A local average in the Ising model with couplings of both signs in a field on the prismatic pentagonal lattice with two types of bond

The infinite prismatic pentagonal lattice has sites A, B and C in each cell (x,y). With a bare letter meaning cell 0, the bonds of type 1 are the translates of A–B, A–B(−1,0), A–C(0,−1) and B–C; those of type 2 are the translates of C–C(1,0). Each site has a spin + or −, and δᵢⱼ is 1 for equal spins and 0 otherwise, while uᵢ is 1 for + and 0 for −. The Boltzmann weight has a factor (3/2)^δᵢⱼ for each bond of type 1, (2/3)^δᵢⱼ for each bond of type 2 and (3/2)^uᵢ for each site. Up to a shift of the energy's zero, that is H = −ΣJσᵢσⱼ − hΣσᵢ with βJ₁ = 0.203, βJ₂ = −0.203 and βh = 0.203. Bound ⟨uᵢ⟩ on site B, averaged over the lattice's symmetries, in any periodic Gibbs state.

Bounds are rounded outwards (lower ones down, upper ones up), and the gaps between them come from the printed numbers.

Averaging over lattice symmetries keeps a state Gibbs. In a Gibbs state any finite set of free sites has Boltzmann probabilities given its boundary (the Dobrushin–Lanford–Ruelle equations), but the boundary's distribution is unknown. So any quantity's average lies between its least and greatest conditional mean, and terms that average to zero by symmetry may be added to it first. The tables give these conditional means, with one boundary state for each distinct row of means, and in each ⟨X⟩ is the wanted average.

Let site 0 = A be free, with the boundary 1 = B, 2 = B(−1,0), 3 = C(0,−1). Take X = u₀ and Y = (u₁ + u₂)/2. By symmetry ⟨X⟩ = ⟨Y⟩.
boundary | odds +:− | X | Y | X + (5/8)(X − Y) | X + (2/5)(X − Y)
+++ | 81:16 | 81/97 | 1 | 0.732 | 0.769
++− | 9:4 | 9/13 | 1 | 1/2 | 0.569
+−+ | 9:4 | 9/13 | 1/2 | 0.813 | 10/13
+−− | 1:1 | 1/2 | 1/2 | 1/2 | 0.500
−−+ | 1:1 | 1/2 | 0 | 0.813 | 0.700
−−− | 4:9 | 4/13 | 0 | 1/2 | 0.431
X + (5/8)(X − Y) is least at ++−, +−− and −−−, so ⟨X⟩ ≥ 1/2. X + (2/5)(X − Y) is greatest at +−+, so ⟨X⟩ ≤ 10/13.

Let sites 0 = C(0,−1) and 1 = A be free, with the boundary 2 = B(0,−1), 3 = C(1,−1), 4 = C(−1,−1), 5 = B, 6 = B(−1,0). Take X = u₁, Y = (u₅ + u₆)/2, V = u₀ and W = (u₃ + u₄)/2. By symmetry ⟨X⟩ = ⟨Y⟩ and ⟨V⟩ = ⟨W⟩.
boundary | odds ++:+−:−+:−− | X | Y | V | W | X + (20/33)(X − Y) − (4/63)(V − W) | X + (12/25)(X − Y) − (2/33)(V − W)
+++++ | 81:16:54:24 | 27/35 | 1 | 97/175 | 1 | 0.661 | 0.689
++++− | 9:4:6:6 | 3/5 | 1/2 | 13/25 | 1 | 0.691 | 0.677
+++−− | 6:6:4:9 | 2/5 | 0 | 12/25 | 1 | 0.675 | 0.624
++−++ | 243:48:72:32 | 63/79 | 1 | 291/395 | 1/2 | 0.660 | 0.686
++−+− | 27:12:8:8 | 7/11 | 1/2 | 39/55 | 1/2 | 0.706 | 0.689
++−−− | 27:27:8:18 | 7/16 | 0 | 27/40 | 1/2 | 0.692 | 0.637
+−−++ | 2187:432:288:128 | 495/607 | 1 | 0.863 | 0 | 0.649 | 0.675
+−−+− | 243:108:32:32 | 55/83 | 1/2 | 351/415 | 0 | 0.708 | 0.6895
+−−−− | 243:243:32:72 | 55/118 | 0 | 243/295 | 0 | 0.696 | 0.640
−++++ | 162:32:243:108 | 81/109 | 1 | 194/545 | 1 | 0.628 | 0.659
−+++− | 18:8:27:27 | 9/16 | 1/2 | 13/40 | 1 | 0.643 | 0.633
−++−− | 8:8:12:27 | 4/11 | 0 | 16/55 | 1 | 0.629 | 0.581
−+−++ | 81:16:54:24 | 27/35 | 1 | 97/175 | 1/2 | 0.629 | 0.658
−+−+− | 9:4:6:6 | 3/5 | 1/2 | 13/25 | 1/2 | 0.659 | 0.647
−+−−− | 6:6:4:9 | 2/5 | 0 | 12/25 | 1/2 | 0.644 | 0.593
−−−++ | 243:48:72:32 | 63/79 | 1 | 291/395 | 0 | 0.6279 | 0.656
−−−+− | 27:12:8:8 | 7/11 | 1/2 | 39/55 | 0 | 0.674 | 0.659
−−−−− | 27:27:8:18 | 7/16 | 0 | 27/40 | 0 | 0.660 | 0.607
X + (20/33)(X − Y) − (4/63)(V − W) is least at −−−++, so ⟨X⟩ ≥ 0.6279. X + (12/25)(X − Y) − (2/33)(V − W) is greatest at +−−+−, so ⟨X⟩ ≤ 0.6895.

Let sites 0 = B(0,−1), 1 = C(0,−1) and 2 = A be free, with the boundary 3 = A(0,−1), 4 = A(1,−1), 5 = C(1,−1), 6 = C(−1,−1), 7 = B, 8 = B(−1,0). Take X = (u₀ + u₂)/2, Y = (u₃ + u₄ + u₇ + u₈)/4, V = u₁ and W = (u₅ + u₆)/2. By symmetry ⟨X⟩ = ⟨Y⟩ and ⟨V⟩ = ⟨W⟩.
boundary | X | Y | V | W | X + (13/21)(X − Y) − (2/35)(V − W) | X + (11/21)(X − Y) − (1/14)(V − W)
++++++ | 0.76477 | 1 | 0.50763 | 1 | 0.64729 | 0.677
+++++− | 360/533 | 3/4 | 97/205 | 1 | 0.659 | 0.674
++++−− | 205/358 | 1/2 | 388/895 | 1 | 0.650 | 0.651
+++−++ | 0.792 | 1 | 0.699 | 1/2 | 0.652 | 0.669
+++−+− | 267/377 | 3/4 | 97/145 | 1/2 | 0.673 | 0.674
+++−−− | 223/368 | 1/2 | 291/460 | 1/2 | 0.664 | 0.652
++−−++ | 0.812 | 1 | 0.839 | 0 | 0.648 | 0.654
++−−+− | 677/923 | 3/4 | 291/355 | 0 | 0.676 | 0.666
++−−−− | 0.633 | 1/2 | 0.795 | 0 | 0.670 | 0.646
+−+++− | 45/77 | 1/2 | 169/385 | 1 | 0.669 | 0.669
+−++−− | 25/52 | 1/4 | 2/5 | 1 | 0.658 | 0.645
+−+−+− | 33/53 | 1/2 | 169/265 | 1/2 | 0.691 | 2153/3180
+−+−−− | 27/52 | 1/4 | 3/5 | 1/2 | 0.680 | 0.653
+−−−+− | 83/127 | 1/2 | 507/635 | 0 | 0.703 | 0.677
+−−−−− | 201/364 | 1/4 | 27/35 | 0 | 0.695 | 0.655
−−++−− | 20/53 | 0 | 96/265 | 1 | 0.6474 | 0.621
−−+−−− | 32/77 | 0 | 216/385 | 1/2 | 0.669 | 0.629
−−−−−− | 59/131 | 0 | 486/655 | 0 | 0.687 | 0.633
X + (13/21)(X − Y) − (2/35)(V − W) is least at ++++++, so ⟨X⟩ ≥ 0.6472. X + (11/21)(X − Y) − (1/14)(V − W) is greatest at +−+−+−, so ⟨X⟩ ≤ 2153/3180.

Using every such identity gives a linear program for the boundary states' probabilities. Each row below adds one set of free sites, which replaces any that it contains. Gaps are relative to |⟨uᵢ⟩ − 1/2|, the distance from random states, which is 0.167 at the last row's midpoint.
region added | unknowns | ⟨uᵢ⟩ ≥ | ⟨uᵢ⟩ ≤ | gap | time
each single site | 15 | 0.634 | 0.695 | 37% | 0.01 s
B(−1,0), A | 19 | 0.657 | 0.674 | 10% | 0.01 s
C(0,−1), A | 30 | 0.661 | 0.673 | 7.2% | 0.01 s
C, C(1,0) | 54 | 0.6619 | 0.6719 | 6.0% | 0.02 s
A, B, A(1,0) | 64 | 0.6646 | 0.6700 | 3.2% | 0.03 s
B(0,−1), C(0,−1), A | 68 | 0.6649 | 0.6693 | 2.6% | 0.03 s
B(−1,0), A, B, A(1,0) | 84 | 0.6658 | 0.6686 | 1.7% | 0.03 s
A, B, A(1,0), B(1,0), A(2,0) | 120 | 0.6660 | 0.6685 | 1.5% | 0.05 s
C(1,−1), A, B, A(1,0), B(1,0), A(2,0) | 120 | 0.6664 | 0.6682 | 1.1% | 0.07 s
B(−1,0), A, B, C, A(1,0), B(1,0), A(0,1) | 160 | 0.6666 | 0.6679 | 0.78% | 0.2 s

In row 9, the range is [0.5703, 0.7332] from one region and its own symmetries alone, [0.6626, 0.6692] with identities between single sites and [0.6663, 0.6683] with those between pairs. With the weight (3/2)^(δᵢⱼ) changed to w^(δᵢⱼ), row 9 gives [0.6185, 0.6188] at w = 8/7, [0.6327, 0.6332] at w = 5/4, [0.7347, 0.7428] at w = 2 and [0.8514, 0.8749] at w = 3.